Gap of a frustration-free condensate with 3 modes

N bosons with annihilators a, b, c have the Hamiltonian H/N, where H = B₁†B₁ + 2B₂†B₂ + B₃†B₃ + 2B₄†B₄ + B₅†B₅ + B₆†B₆ and
B₁ = a² − ab
B₂ = a² − 2bc
B₃ = a² − 4c²
B₄ = ab − b²
B₅ = ab − 2bc
B₆ = ab − 4c²
Bound the least nonzero level Δ as N → ∞.

All bounds are rounded outwards (lower ones down, upper ones up). The percentage width comes from the printed bounds.

H is a sum of positive terms hᵢⱼ, one for each pair of particles. On monomials in the creation operators it acts by differentiation, and is an integer matrix. Two particles: H = [[8,−1,0,−4,−8], [−2,5,−4,−2,−8], [0,−2,4,0,0], [−8,−2,0,12,0], [−8,−4,0,0,64]] on a²,ab,b²,bc,c²; and H = 0 on any other pair. So a pair term has norm at most 65.622.

Upper bounds. A condensate φ on which every B vanishes has zero energy. Move one boson to an eigenvector of the weighted sum of ∇B∇Bᵀ/|φ|². That state is an eigenstate of H/N up to an error of order 1/√N, so each nonzero eigenvalue x is at least Δ. For example, by amplitudes a:b:c,
2:2:1 has [[68,−24,−88], [−24,24,0], [−88,0,176]]/9, x(9x² − 268x + 1056) = 0, so Δ ≤ 4.674.

Lower bounds. H² sums products of pair terms that coincide (≥ 0), share one particle (T) or are disjoint (R ≥ 0). If T + tR ≥ κH for n particles and some fixed t, averaging over the n-subsets of N particles gives T + tR(n − 3)/(N − 3) ≥ κH(N − 2)/(n − 2). For large N the left side is at most H², so Δ ≥ κ/(n − 2). For n = 3, κ is the least generalized eigenvalue away from the zero mode. On the class of connected states on which H acts:
a³,a²b,a²c,ab²,abc,ac²,b³,b²c,bc²,c³: H = [[24,−2,0,0,−4,−8,0,0,0,0], [−6,18,0,−6,−2,−8,0,−8,−8,0], [0,0,8,0,−1,0,0,0,−8,−24], [0,−6,0,14,0,0,−12,−4,−8,0], [−24,−4,−2,0,17,0,0,−4,−4,−24], [−24,−8,0,0,0,64,0,0,0,0], [0,0,0,−4,0,0,12,0,0,0], [0,−8,0,−4,−2,0,0,28,0,0], [0,−8,−8,−8,−2,0,0,0,88,0], [0,0,−8,0,−4,0,0,0,0,192]], T = [[390,−58,8,8,−82,−120,0,32,32,96], [−174,268,68,−114,12,−72,60,−180,−224,48], [24,68,160,64,60,0,0,0,−608,−3072], [24,−114,64,194,32,32,−204,−68,−232,0], [−492,24,120,64,256,144,0,−112,−320,−3360], [−360,−72,0,32,72,160,0,64,64,0], [0,20,0,−68,0,0,120,8,16,0], [96,−180,0,−68,−56,64,24,488,16,0], [96,−224,−608,−232,−160,64,48,16,3392,0], [96,16,−1024,0,−560,0,0,0,0,24576]], κ = −15.10
That proves nothing.

Lower bounds on Δ as n grows. Knabe's version uses only the n-particle gap ε and the pair term's norm, and the other columns are κ/(n − 2):
n | largest matrix | gap ε of H ≥ | Knabe (ε − 65.622)/(n − 2) | t = 0 | t = 1 | t = 100 | seconds
3 | 10 | 5.733 | none | fails (≈ −15) | fails (≈ −15) | fails (≈ −15) | 0.02
4 | 15 | 10.61 | none | fails (≈ −5.7) | fails (≈ −4.1) | 1.70 | 0.02
5 | 21 | 15.32 | none | fails (≈ −2.7) | fails (≈ −0.85) | 4.40 | 0.03
7 | 36 | 24.92 | none | fails (≈ −0.39) | 1.35 | 4.573 | 0.03
10 | 66 | 39.25 | none | 1.01 | 2.61 | 4.623 | 0.04
15 | 136 | 62.85 | none | 2.07 | 3.44 | 4.646 | 0.1
25 | 351 | 109.7 | 1.91 | 2.91 | 3.99 | 4.659 | 0.7

So 4.659 ≤ Δ ≤ 4.674, a width of 0.32% of the upper bound. A worst state (uncertified) at n = 25, t = 100 has mean composition 44:45:11%, against 44:44:11% (100% in all before rounding) for the best condensate above.